A stack of four layers of electrons and holes

Fermions with the Coulomb interaction fill parallel planes, each with density 1/(πr_s²) and a neutralizing background in that plane, with no tunnelling. In Hartree units, we bound the ground-state energy per particle, ε, for d = 5, 15 and 20.

Layer | Height z | Charge | r_s | Flavours | Principal masses
1 | 0 | −1 | 6 | 2 | 5, 45
2 | d | −1 | 20 | 2 | 2, 8
3 | 2d | 1 | 8 | 2 | 1
4 | 3d | −1 | 10 | 2 | 1, 4

Bounds on ε are rounded outwards (lower ones down, upper ones up). Gaps and the trial's gain come from the printed numbers.

A layer with ν flavours has kinetic energy at least t = 1/(ν m r_s²), and its Fermi sea has the exchange energy −8/(3π√ν r_s), with m the masses' geometric mean and exchange reduced by the ellipse. From above, each layer is independently a sea, a polarized sea or a crystal (a polarized determinant of Gaussians on a triangular lattice). Let x be its share of the particles.

Layer | Share x | t | Exchange | Best state | Kinetic | Potential
1 | 400/805 | 0.000926 | −0.0930 | crystal | 0.0101 | −0.1735
2 | 36/805 | 0.000312 | −0.0291 | crystal | 0.00298 | −0.0525
3 | 225/805 | 0.00781 | −0.0750 | crystal | 0.0224 | −0.1179
4 | 144/805 | 0.00250 | −0.0583 | crystal | 0.0125 | −0.0994
So Σxt = 0.0031 and ε ≤ −0.125.

From below (Onsager, Lieb–Narnhofer), smear each charge of layer i, and its background, over a ball of radius Rᵢ, and let zᵢⱼ be the layers' distances. By Newton's theorem that can only lower repulsion, and leaves attraction alone if Rᵢ + Rⱼ ≤ zᵢⱼ. The smeared energy is positive, once the self-energies 3x/(5R) are added. A sheet's potential is −2πn|z|, so unsmearing the backgrounds costs xᵢ⟨|zᵢⱼ + h − h′| − zᵢⱼ⟩/r_s,j² for each ordered pair of layers, h and h′ being heights in their balls. Within a layer that's 18xR/(35r_s²). For hollow shells 3/5 and 18/35 become 1/2 and 2/3.

d = 5 | 1 | 2 | 3 | 4
R | 6.4 | 2.4 | 2.6 | 2.4
R/r_s | 1.1 | 0.12 | 0.33 | 0.24
self-energy | 0.0466 | 0.0112 | 0.0645 | 0.0447
own background | 0.0454 | 0.0001 | 0.0058 | 0.0022
Opposite charges about touch for 2–3 (2.4 + 2.6 ≤ 5) and 3–4 (2.6 + 2.4 ≤ 5). The overlap 1–2 (6.4 + 2.4 > 5) costs 0.0002. So ε ≥ 0.0031 − 0.1670 − 0.0535 − 0.0002, which certifies −0.218.

d = 15 | 1 | 2 | 3 | 4
R | 6.5 | 8 | 7 | 8
R/r_s | 1.1 | 0.40 | 0.88 | 0.80
self-energy | 0.0459 | 0.0034 | 0.0240 | 0.0134
own background | 0.0461 | 0.0005 | 0.0157 | 0.0074
Opposite charges about touch for 2–3 (8 + 7 ≤ 15) and 3–4 (7 + 8 ≤ 15). No two layers' balls overlap. So ε ≥ 0.0031 − 0.0867 − 0.0697, which certifies −0.154.

d = 20 | 1 | 2 | 3 | 4
R | 6.5 | 11.6 | 8.4 | 10.8
R/r_s | 1.1 | 0.58 | 1.1 | 1.1
self-energy | 0.0459 | 0.0023 | 0.0200 | 0.0099
own background | 0.0461 | 0.0007 | 0.0189 | 0.0099
Opposite charges about touch for 2–3 (11.6 + 8.4 ≤ 20). No two layers' balls overlap. So ε ≥ 0.0031 − 0.0781 − 0.0756, which certifies −0.151.

ε ≥ | d = 5 | d = 15 | d = 20
equal shells | −0.231 (R = 2.5) | −0.161 (R = 6.1) | −0.161 (R = 6.1)
unequal shells | −0.204 | −0.157 | −0.157
unequal balls | −0.218 | −0.154 | −0.151
best gap/0.128, the trial's gain over Σxt | 62% | 23% | 20%